Proving the ground-state spin of an octahedral d⁴ complex as the hopping varies

The cluster has seven orbitals and eight electrons, with model parameters in eV:
- ion A: orbitals xz, yz, xy, z² and x²−y² at ε = −2, with z² and x²−y² raised by 0.5; U = 3, J = 0.5
- ligand L: orbitals z² and x²−y² at ε = 0; no interaction
Each atom has Σ εᵢnᵢ + U Σ nᵢ↑nᵢ↓, plus Kanamori's (U − 5J/2)nᵢnⱼ − 2J Sᵢ·Sⱼ + J(c†ᵢ↑c†ᵢ↓cⱼ↓cⱼ↑ + h.c.) for each pair of its orbitals. The hopping −t Σσ (c†ᵢσ cⱼσ + h.c.) has t = 2.55 for A(z²)–L(z²) and A(x²−y²)–L(x²−y²). Ligand orbitals are named after the d orbitals whose symmetry they share.

Let H(λ) be this Hamiltonian with every hopping multiplied by λ. E(S) is the finite model's lowest energy with eight electrons and total spin S. Which spin is lowest at each point of 1 ≤ λ ≤ 2?

Lower bounds are rounded down, intervals where the spin is proved are rounded inwards, and those that contain a crossing outwards. Percentages come from the printed intervals.

Values on a grid prove nothing in between, but each E is a minimum of functions linear in λ, and so is concave. It therefore lies above the chord through any two lower bounds, between their points, and below the straight line ⟨H(λ)⟩ of any one trial state, whose slope is that state's hopping energy per unit λ. The lower bounds below come from verified Cholesky factorizations (the numbers of multiplets are 588 for S = 1 and 140 for S = 2; 0.6 s in all), and the lines from the lowest state at each point, rounded upwards.

λ | E(1) ≥ | line above E(1) | E(2) ≥ | line above E(2) | other spins ≥
1 | −0.4653 | 5.9031 − 6.3683λ | −1.2514 | 3.4718 − 4.723λ | 0.5597
1.42 | −3.3988 | 7.2585 − 7.505λ | −3.4279 | 4.4877 − 5.5743λ | −2.3697
1.435 | −3.5116 | 7.3029 − 7.5361λ | −3.5117 | 4.5215 − 5.598λ | −2.4825
1.5 | −4.0057 | 7.4919 − 7.6649λ | −3.8788 | 4.6659 − 5.6964λ | −2.9763
2 | −8.0399 | 8.7776 − 8.4086λ | −6.8826 | 5.6611 − 6.2717λ | −7.0107

The lines above E(1) from λ = 1.5 and 2 meet at λ ≈ 1.72879, at a height of −5.7591. The nearest rival chord, under E(2), is at −5.2533 there and clears both ends too, so S = 1 on that whole interval. Between λ = 1.5 and 1.435, the chord under E(2) minus the line 7.4919 − 7.6649λ above E(1) goes from 0.12665 to −0.0044685, which gives S = 1 from 1.5 down to 1.438. The points were chosen one at a time, each near the middle of a long stretch that was still open. Using every interval's chords and the lines from its two ends, they decide this much:

point added | proved | share of the range left open
1 and 2 | S = 2 on (1, 1.27); S = 1 on (1.59, 2) | 32%
1.5 | S = 2 on (1, 1.408); S = 1 on (1.448, 2) | 4.0%
1.42 | S = 2 on (1, 1.4344); S = 1 on (1.4357, 2) | 0.13%
1.435 | S = 2 on (1, 1.43501); S = 1 on (1.43516, 2) | 0.015%

The quintet and the triplet cross somewhere in 1.43501 ≤ λ ≤ 1.43516. At λ = 1.435 their lines' slopes are −5.598 and −7.5361, so raising λ favours the triplet.